The vorticity at which a superconducting ring nucleates in a uniform field

The linearized Ginzburg–Landau operator H = (−i∇ − A)² − 16r² acts on the continuum ring 2/3 < r < 1, with ∂ψ/∂r = 0 at r = 2/3 and ∂ψ/∂r = 0 at r = 1. The field is B = 4, in the hole too, so A_φ = 2r. Which angular factor e^(imφ) has the lowest level E, and what is E?

Bounds are rounded outwards (lower ones down, upper ones up). Gaps come from the printed numbers.

The enclosed flux is Φ = 2r² quanta, and sector m has the potential (m − Φ)²/r² − 16r². Since 8/9 ≤ Φ ≤ 2, any m < 0 or m > 2 has a higher potential everywhere than the nearer of those two, and can't be lowest. Put r = 2/3 + (1/3)x and call the radial function f(x). For f > 0 obeying the boundary conditions, a sector's lowest level lies within the range of Hf/f (Barta). When its numerator and denominator are expanded in x^j(1 − x)^(n − j), with n the larger degree, Hf/f is a weighted mean of the ratios of their coefficients. Numerical solutions suggest separating the sectors at −11.1.

m = 1: Hf = [−(108 + 108x + 27x²)f″ − (54 + 27x)f′ − (85 + 176x + 108x² + 32x³ + 4x⁴)f]/(12 + 12x + 3x²), with f′(1) = 0 and f′(0) = 0.
  f = 13 + 3x² − 2x³, f′ = 6x − 6x²,
  Hf/f = (−1753 − 1964x − 363x² − 288x³ − 24x⁴ + 120x⁵ + 52x⁶ + 8x⁷)/(156 + 156x + 75x² + 12x³ − 15x⁴ − 6x⁵).
The ratios are −1753/156 ≈ −11.24, −14235/1248 ≈ −11.41, −48960/4287 ≈ −11.42, −92918/8187 ≈ −11.35, −105441/9363 ≈ −11.26, −71583/6387 ≈ −11.21, −26802/2394 ≈ −11.20, −4212/378 ≈ −11.14, all below −11.1.

m = 0: Hf = [−(54 + 27x)f″ − 27f′ − (32 + 48x + 24x² + 4x³)f]/(6 + 3x).
  f = 10 + 3x² − 2x³, f′ = 6x − 6x²,
  Hf/f = (−644 − 156x + 150x² − 120x³ + 24x⁴ + 36x⁵ + 8x⁶)/(60 + 30x + 18x² − 3x³ − 6x⁴).
The ratios are −644/60 ≈ −10.73, −4020/390 ≈ −10.31, −10290/1068 ≈ −9.63, −13960/1569 ≈ −8.90, −10656/1293 ≈ −8.24, −4320/561 ≈ −7.70, −702/99 ≈ −7.09, all above −11.1.

m = 2: Hf = [−(108 + 108x + 27x²)f″ − (54 + 27x)f′ − (52 + 224x + 120x² + 32x³ + 4x⁴)f]/(12 + 12x + 3x²).
  f = 54 + 20x² − 17x³ + 4x⁴ − x⁵, f′ = 40x − 51x² + 16x³ − 5x⁴,
  Hf/f = (−7128 − 7560x − 1094x² − 5081x³ + 1686x⁴ + 1231x⁵ + 208x⁶ + 60x⁷ + 16x⁸ + 4x⁹)/(648 + 648x + 402x² + 36x³ − 96x⁴ − 15x⁵ − 3x⁷).
The ratios are −7128/648 ≈ −11.00, −71712/6480 ≈ −11.07, −318182/28914 ≈ −11.00, −823171/75426 ≈ −10.91, −1373262/126498 ≈ −10.86, −1532172/141123 ≈ −10.86, −1140030/104490 ≈ −10.91, −542547/49401 ≈ −10.98, −148662/13500 ≈ −11.01, −17658/1620 ≈ −10.90, all above −11.1.

So the ground state has m = 1. Polynomials fitted to flatten Hf/f about the numerical energies, checked exactly, for it and for m = 2, which lies about 0.317 higher:
degree | E ≥ | E ≤ | m = 2 level ≥ | ≤ | E's gap/splitting | seconds
3 | −11.32 | −11.14 | −11.19 | −10.40 | 0.57 | 0.01
4 | −11.310 | −11.211 | −11.06 | −10.82 | 0.31 | 0.01
6 | −11.2636 | −11.2620 | −10.9489 | −10.9418 | 0.0050 | 0.02
8 | −11.262871 | −11.262825 | −10.94552 | −10.94533 | 1.5e-4 | 0.03
11 | −11.262848055 | −11.262847979 | −10.94542969 | −10.94542926 | 2.4e-7 | 0.05

The candidate sectors' lowest levels are about −8.707 (m = 0), −11.2628 (m = 1) and −10.9454 (m = 2).

The lowest sector as B is scaled:
factor | m | lower | upper
0.3 | 0 | −11.3640 | −11.3639
0.55 | 1 | −11.5021 | −11.5020
0.85 | 1 | −11.4737 | −11.4736
1 | 1 | −11.2629 | −11.2628
1.1 | 2 | −11.1294 | −11.1293
So E is lower at factor 0.55 than at 0.3, although the field is stronger.